Ising model on the square lattice, with J₁, J₂, J₃, Y and h

The infinite square lattice consists of the integer points (x, y), with metric R² = x² + y². Each site has a spin σ = ±1, and H = Σ J σᵢσⱼ + Σ Y σᵢσⱼσₖσₗ − Σ h σᵢ, counting each pair once, with couplings labelled by symmetry class. Y acts on every image of the square (0,0), (1,0), (0,1), (1,1) (1 per site).

class | R² | example | pairs per site
1 | 1 | (0,0) to (1,0) | 2
2 | 2 | (0,0) to (1,1) | 2
3 | 4 | (0,0) to (2,0) | 2

Bound the ground-state energy per site, E₀, for (J₁, J₂, J₃, Y, h) = (4, 1, 1, 1, 8), (3, 2, 2, 1, 20), (5, 5, 1, 3, 9), (5, 3, −1, 2, 35) and (10, 3, 3, 2, 1).

With spatial averages M = ⟨σ⟩, C = ⟨σᵢσⱼ⟩ and U = ⟨σᵢσⱼσₖσₗ⟩, the energy per site is E = 2J₁C₁ + 2J₂C₂ + 2J₃C₃ + YU − hM. An inequality that holds in every state of a small cluster can be averaged over all the cluster's symmetry images. That makes it a linear constraint on these moments in any configuration, periodic or not. Below, a, b, c, … are the values on a cluster's sites, in order, and brackets give the classes of their pairs. Each step adds a constraint that the last optimum violates, and minimizes E again. The steps were picked from a wider search, with the final certificate known.

For (4, 1, 1, 1, 8), E = −8M + 8C₁ + 2C₂ + 2C₃ + U. Term by term, E ≥ −21 at the moments (M, C₁, C₂, C₃, U) = (1, −1, −1, −1, −1).
On the pair a (0,0), b (1,0) [in class 1], L₁ = ⟨(1−a)(1−b)⟩ = 1 − 2M + C₁ ≥ 0. It was −2 at the last optimum; now linear programming gives E ≥ −13 at (0, −1, −1, −1, −1).
On the straight row a (0,0), b (1,0), c (2,0) [ab, bc in class 1; ac in 3], ⟨(a+b+c)²⟩ = 3 + 4C₁ + 2C₃ ≥ 1, as the sum is odd, so L₂ = 1 + 2C₁ + C₃ ≥ 0. It was −2; now E ≥ −9 at (1/2, 0, −1, −1, −1).
On (0,0), (2,0) [in class 3], L₃ = ⟨(1−a)(1−b)⟩ = 1 − 2M + C₃ ≥ 0. It was −1, but (1/3, −1/3, −1, −1/3, −1) still reaches −9.
On (0,0), (1,0), (0,1) [ab, ac in 1; bc in 2], (a+b+c)² ≥ 1 gives L₄ = 1 + 2C₁ + C₂ ≥ 0. It was −2/3; now E ≥ −23/3 at (1/3, −1/3, −1/3, −1/3, −1).
On the square a (0,0), b (1,0), c (0,1), d (1,1) [ab, ac, bd, cd in 1; ad, bc in 2], ⟨(a+b+c+d−1)²⟩ = 5 − 8M + 8C₁ + 4C₂ ≥ 1, so L₅ = 1 − 2M + 2C₁ + C₂ ≥ 0. It was −2/3; now E ≥ −19/3 at (1/3, −1/3, 1/3, −1/3, −1).
On the square a (0,0), b (1,0), c (0,1), d (1,1), add these lines, whose means follow the arrows:
  −(ad + bc) → −2C₂
  abcd → U
Over 2⁴ states the least sum is −1, so L₆ = 1 − 2C₂ + U ≥ 0. It was −2/3; now E ≥ −6 at (1/4, −1/4, 0, −1/2, −1).
On a (−1,0), b (0,0), c (1,0), d (0,1) [ab, bc, bd in 1; ad, cd in 2; ac in 3], ⟨(a+b+c+d−1)²⟩ = 5 − 8M + 6C₁ + 4C₂ + 2C₃ ≥ 1, so L₇ = 2 − 4M + 3C₁ + 2C₂ + C₃ ≥ 0. It was −1/4; now E ≥ −17/3 at (1/3, −1/3, 1/3, −1/3, −1/3).
The certificate is E + 17/3 = (2/3)L₂ + (4/3)L₅ + L₆ + (4/3)L₇, in which no term is negative. From above, a search of periodic cells suggests σ = −1 only where x − y ≡ 0 mod 3 (3-site cell). Per cell 4 of 6, 2 of 6 and 4 of 6 pairs are antiparallel, which matches the optimum, so E₀ = −17/3.
Relative to the ordering energy (a uniformly random configuration’s energy minus this one’s), 17/3, the gap went 271%, 129%, 59%, 59%, 35%, 12%, 5.9%, 0, and dropping one constraint reopens it to 24% (L₂), 9.4% (L₅), 12% (L₆) or 5.9% (L₇). For general couplings the multipliers are (4J₁ − 4J₂ + 4J₃ − 4Y − h)/6 on L₂, (h − 4J₂ − 4Y)/2 on L₃, (4J₁ − 10J₂ − 8J₃ − 10Y + 2h)/3 on L₅, Y on L₆ and (8J₂ + 4J₃ + 8Y − 2J₁ − h)/3 on L₇. Varying h alone, the proof holds for 8 ≤ h ≤ 12.

For (3, 2, 2, 1, 20), E = −20M + 6C₁ + 4C₂ + 4C₃ + U. With L₁ to L₇, E ≥ −15 at (1, 1, −1, 1, −1).
On (0,0), (1,1) [in class 2], L₈ = ⟨(1−a)(1−b)⟩ = 1 − 2M + C₂ ≥ 0. It was −2; now E ≥ −11 at (1/2, 0, 0, 0, −1).
On the centred square a (0,−1), b (−1,0), c (0,0), d (1,0), e (0,1) [ac, bc, cd, ce in 1; ab, ad, be, de in 2; ae, bd in 3], ⟨(a+b+c+d+e−2)²⟩ = 9 − 20M + 8C₁ + 8C₂ + 4C₃ ≥ 1, so L₉ = 2 − 5M + 2C₁ + 2C₂ + C₃ ≥ 0. It was −1/2; now E ≥ −49/5 at (3/5, 1/5, 1/5, 1/5, −3/5).
The certificate is E + 49/5 = (6/5)L₁ + (8/5)L₃ + L₆ + (6/5)L₈ + (12/5)L₉. Take σ = −1 only where 2x − y ≡ 0 mod 5 (5-site √5×√5 cell). Per cell 4 of 10, 4 of 10 and 4 of 10 pairs are antiparallel, which matches the optimum, so E₀ = −49/5.
Relative to the ordering energy, 49/5, the gap went 53%, 12%, 0, and dropping one constraint reopens it to 12% (L₁), 33% (L₃), 4.1% (L₆), 12% (L₈) or 12% (L₉). The simpler choice of σ = −1 only where x − y ≡ 0 mod 3 (3-site cell) has moments (1/3, −1/3, 1/3, −1/3, −1/3), so the certificate's nonzero term is L₈ = 2/3, and it lies (6/5)·(2/3) = 4/5 above the lower bound.

For (5, 5, 1, 3, 9), E = −9M + 10C₁ + 10C₂ + 2C₃ + 3U. With L₁ to L₉, E ≥ −13 at (0, 0, −1, 0, −1).
On the square a (0,−1), b (−1,0), c (1,0), d (0,1) [ab, ac, bd, cd in 2; ad, bc in 3], ⟨(a+b+c+d−1)²⟩ = 5 − 8M + 8C₂ + 4C₃ ≥ 1, so L₁₀ = 1 − 2M + 2C₂ + C₃ ≥ 0. It was −1; now E ≥ −11 at (0, 0, −1, 1, −1).
On the square a (0,0), b (1,0), c (0,1), d (1,1) [ab, ac, bd, cd in 1; ad, bc in 2; abcd in U], ⟨(1−a)(1−b)(1−c)(1−d) + (1+a)(1+b)(1+c)(1+d)⟩ = 2 + 8C₁ + 4C₂ + 2U, so L₁₁ = 1 + 4C₁ + 2C₂ + U ≥ 0. It was −2; now E ≥ −36/5 at (2/5, 1/10, −1/5, 1/5, −1).
On the sites of L₁₁, ⟨(1−a)(1+b)(1+c)(1−d) + (1+a)(1−b)(1−c)(1+d)⟩ = 2 − 8C₁ + 4C₂ + 2U, so L₁₂ = 1 − 4C₁ + 2C₂ + U ≥ 0. It was −4/5; now E ≥ −20/3 at (1/3, 0, −1/3, 1/3, −1/3).
The certificate is E + 20/3 = (5/3)L₉ + (1/3)L₁₀ + (7/3)L₁₁ + (2/3)L₁₂. Take σ = −1 only where 3x + y ≡ 0, 1 mod 6 (6-site cell). Per cell 6 of 12, 8 of 12 and 4 of 12 pairs are antiparallel, which matches the optimum, so E₀ = −20/3.
Relative to the ordering energy, 20/3, the gap went 95%, 65%, 8.0%, 0, and dropping one constraint reopens it to 13% (L₉), 5.0% (L₁₀), 58% (L₁₁) or 8.0% (L₁₂). For general couplings the multipliers are 2J₂ − 4J₃ − 2Y on L₈, (4J₃ + 4Y + h − 4J₂)/3 on L₉, (4J₂ + 2J₃ − 4Y − h)/3 on L₁₀, (3J₁ + 4J₂ − 4J₃ + 2Y − h)/12 on L₁₁ and (4J₃ + 10Y + h − 3J₁ − 4J₂)/12 on L₁₂. Varying h alone, the proof holds for 4 ≤ h ≤ 10. Below 4 the structure is beaten by σ = −1 only where x − y ≡ 0, 1 mod 4 (4-site cell), with moments (0, 0, 0, −1, −1). Above 10 it is beaten by σ = −1 only where 2x + y ≡ 0 mod 4 (4-site cell), with moments (1/2, 0, 0, 1/2, −1).

For (5, 3, −1, 2, 35), E = −35M + 10C₁ + 6C₂ − 2C₃ + 2U. With L₁ to L₁₂, E ≥ −43/2 at (1/2, 0, 0, 1, −1).
The certificate is E + 43/2 = 10L₁ + (3/4)L₆ + (15/2)L₈ + 2(1 − C₃) + (5/4)(1 + U). Take σ = −1 only at (0,0), with periods (2,0), (0,2) (4-site 2×2 cell). Per cell 4 of 8, 4 of 8 and 0 of 8 pairs are antiparallel, which matches the optimum, so E₀ = −43/2.
Relative to the ordering energy, 43/2, dropping one constraint reopens the gap to 35% (L₁) or 1.4% (L₈). Dropping just L₆ costs nothing. As C₂ = −(1/2)L₆ + (1/2)(1 + U), any configuration within ε of E₀ has −(2/3)ε ≤ C₂ ≤ (2/5)ε.

For (10, 3, 3, 2, 1), E = −M + 20C₁ + 6C₂ + 6C₃ + 2U. With L₁ to L₁₂, E ≥ −9 at (−1, 0, −1, −1, 1).
On (0,0), (2,0), (1,1) [ac, bc in 2; ab in 3], (a+b+c)² ≥ 1 gives L₁₃ = 1 + 2C₂ + C₃ ≥ 0. It was −2; now E ≥ −26/3 at (0, −1/3, −1/3, −1/3, 1).
On the sites of L₉, ⟨(a+b+c+d+e)²⟩ = 5 + 8C₁ + 8C₂ + 4C₃ ≥ 1, so L₁₄ = 1 + 2C₁ + 2C₂ + C₃ ≥ 0. It was −2/3; now E ≥ −41/5 at (1/5, −1/5, 0, −3/5, −1/5).
On a (−1,−1), b (0,−1), c (1,−1), d (2,−1), e (−1,0), f (0,0), g (1,0), k (2,0), l (−1,1), m (0,1), o (1,1), p (2,1), r (−1,2), s (0,2), t (1,2), u (2,2), add:
  −2(a + b + c + d + e + k + l + p + r + s + t + u) − 4(f + g + m + o) → −40M
  6(fg + fm + go + mo) + 3(bc + bf + cg + ef + el + gk + kp + lm + ms + op + ot + st) + 2(ab + ae + cd + dk + lr + pu + rs + tu) → 76C₁
  5(fo + gm) + 3(bg + cf + em + fl + gp + ko + mt + os) + 2(af + be + ck + dg + ls + mr + ou + pt) → 50C₂
  2(ac + al + bd + bm + co + dp + eg + er + fk + fs + gt + ku + lo + mp + rt + su) → 32C₃
  bcfg + eflm + gkop + most − fgmo → 3U
Over 2¹⁶ states the least sum is −39, so L₁₅ = 39 − 40M + 76C₁ + 50C₂ + 32C₃ + 3U ≥ 0. It was −4; now E ≥ −81/10 at (1/10, −2/5, 0, −1/5, 3/5).
The certificate is E + 81/10 = (19/4)L₂ + (77/40)L₁₁ + (9/20)L₁₄ + (1/40)L₁₅. Take σ = −1 only where x − y ≡ 0, 1 mod 4 (4-site cell). Per cell 4 of 8, 4 of 8 and 8 of 8 pairs are antiparallel, and the moments are (0, 0, 0, −1, −1), so −81/10 ≤ E₀ ≤ −8. The gap, (1/40)·4 = 1/10, comes from L₁₅ = 4. The search did not close it.
Relative to the ordering energy, 8, the gap went 13%, 8.3%, 2.5%, 1.3%, and dropping one constraint widens it to 120% (L₂), 49% (L₁₁), 5.0% (L₁₄) or 2.5% (L₁₅). The simpler choice of σ = −1 only where x − y ≡ 0 mod 3 (3-site cell) has moments (1/3, −1/3, 1/3, −1/3, −1/3), so the certificate's nonzero terms are L₁₄ = 2/3 and L₁₅ = 16/3, and it lies (9/20)·(2/3) + (1/40)·(16/3) = 13/30 above the lower bound.

The searches whose results were kept took 0.9 s.